Bottom of the lowest band, from local energies, in a one-dimensional lattice with a centre of inversion

A particle in the infinite continuum has H = −∇² + V, where

V = 0.6 C₁ − 0.3 C₂ − 0.3 C₃ + 0.2 C₄
C₁ = cos x
C₂ = cos 2x
C₃ = cos 3x
C₄ = cos 6x

Here x is the position times the lattice's wave number b, and energies are in units of ħ²b²/2m. Bound the least energy E₀, which is measured from V's mean.

Bounds are rounded outwards (lower ones down, upper ones up). Percentages come from the printed numbers.

Term by term V ≥ −(0.6×1 + 0.3×1 + 0.3×1 + 0.2×1) = −1.4, and subdividing the cell proves V ≥ v = −0.871. To improve on E₀ ≥ −0.871, write H = (∇ + ∇S)†·(∇ + ∇S) + ε, with S real and periodic. Here ε = V + ∇²S − |∇S|² is the local energy of exp(−S). The first term is nonnegative and annihilates exp(−S), so min ε ≤ E₀ ≤ max ε (Barta).

Build S from C₁, C₂, C₃ and C₄. Each symmetrized wave C below has −∇²C = tC, so its coefficient in ∇Cᵢ·∇Cⱼ is that in CᵢCⱼ times (tᵢ + tⱼ − t)/2.

wave | t | size at most
C₁ | 1 | 1
C₂ | 4 | 1
C₃ | 9 | 1
C₄ | 36 | 1
C₅ = cos 4x | 16 | 1
C₆ = cos 5x | 25 | 1
C₇ = cos 7x | 49 | 1
C₈ = cos 8x | 64 | 1
C₉ = cos 9x | 81 | 1
C₁₀ = cos 12x | 144 | 1

C₁² = 1/2 + (1/2) C₂, so |∇C₁|² = 1/2 − (1/2) C₂
C₁C₂ = (1/2) C₁ + (1/2) C₃, so ∇C₁·∇C₂ = C₁ − C₃
C₁C₃ = (1/2) C₂ + (1/2) C₅, so ∇C₁·∇C₃ = (3/2) C₂ − (3/2) C₅
C₁C₄ = (1/2) C₆ + (1/2) C₇, so ∇C₁·∇C₄ = 3 C₆ − 3 C₇
C₂² = 1/2 + (1/2) C₅, so |∇C₂|² = 2 − 2 C₅
C₂C₃ = (1/2) C₁ + (1/2) C₆, so ∇C₂·∇C₃ = 3 C₁ − 3 C₆
C₂C₄ = (1/2) C₅ + (1/2) C₈, so ∇C₂·∇C₄ = 6 C₅ − 6 C₈
C₃² = 1/2 + (1/2) C₄, so |∇C₃|² = 9/2 − (9/2) C₄
C₃C₄ = (1/2) C₃ + (1/2) C₉, so ∇C₃·∇C₄ = 9 C₃ − 9 C₉
C₄² = 1/2 + (1/2) C₁₀, so |∇C₄|² = 18 − 18 C₁₀

For S = s₁C₁ + s₂C₂ + s₃C₃ + s₄C₄, ε has mean −0.5 s₁² − 2 s₂² − 4.5 s₃² − 18 s₄², and its terms include C₁ times 0.6 − s₁ − 2 s₁s₂ − 6 s₂s₃, C₂ times −0.3 − 4 s₂ + 0.5 s₁² − 3 s₁s₃, C₃ times −0.3 − 9 s₃ + 2 s₁s₂ − 18 s₃s₄ and C₄ times 0.2 − 36 s₄ + 4.5 s₃².

The coefficients 0.6, −0.075, −1/30 and 1/180 would make ∇²S cancel V. Tuned for a term-by-term estimate, S = 0.59 C₁ − 0.016 C₂ − 0.035 C₃ + 0.006 C₄ gives
ε = −0.1807225 + 0.02552 C₁ − 0.0001 C₃ − 0.0104875 C₄ − 0.060286 C₅ − 0.01788 C₆ + 0.02124 C₇ − 0.001152 C₈ − 0.00378 C₉ + 0.000648 C₁₀.
The waves add up to at most 0.1411 in size, so E₀ ≥ −0.322.

Tuned for the true minimum, S = 0.56 C₁ − 0.018 C₂ − 0.03 C₃ + 0.005 C₄ gives
ε = −0.161948 + 0.05692 C₁ − 0.0208 C₂ − 0.04746 C₃ + 0.02405 C₄ − 0.048672 C₅ − 0.01356 C₆ + 0.0168 C₇ − 0.00108 C₈ − 0.0027 C₉ + 0.00045 C₁₀.
At x = π, ε ≈ −0.218, and subdivision proves −0.220 ≤ ε ≤ 0.01 everywhere.

Since min ε is concave in S, it can be maximized numerically, and then proved by subdivision. The listed waves join S in order of their terms' sizes in the last ε above. The shortfall is measured from the upper end of −0.19320521 ≤ E₀ ≤ −0.19320520, which Ritz's method and a Schur complement give in 54 fully symmetric functions (the ground state is positive, so it has that symmetry).

waves in S | rounded coefficients of C₁, C₂, C₃, C₄ | E₀ ≥ | relative shortfall | time
C₁, C₂, C₃ and C₄ | 0.56, −0.018, −0.029, 0.005 | −0.214 | 11% | 24 ms
+ C₅, C₇ | 0.58, −0.020, −0.034, 0.006 | −0.204 | 5.6% | 44 ms
+ C₆, C₈, C₉, C₁₀ | 0.61, −0.013, −0.034, 0.006 | −0.19358 | 0.19% | 28 ms

Second-order perturbation theory gives −0.6²×(1/2)/1 − 0.3²×(1/2)/4 − 0.3²×(1/2)/9 − 0.2²×(1/2)/36 ≈ −0.1968, which is provably too low, by about 1.9% of |E₀|.

Scale V by λ, and compare the first row's bound and relative shortfall with those of the Schur complement on the 7 functions of least t, which lowers λV among the rest to a floor proved afresh for each λ. Barta's bounds use the unrounded coefficients.

λ | E₀ at most | floor of λV | rounded coefficients in S | Barta | Schur
1 | −0.19320520 | −0.871 | 0.56, −0.018, −0.029, 0.005 | −0.214 (11%) | −0.19320574 (0.00028%)
4 | −1.716116 | −3.49 | 1.3, −0.06, −0.11, 0.02 | −1.764 (2.8%) | −1.716214 (0.0057%)
16 | −9.1681 | −14 | 2.1, −0.44, −0.43, 0.06 | −9.39 (2.4%) | −9.1773 (0.10%)

The Schur bound is the higher at each of these depths.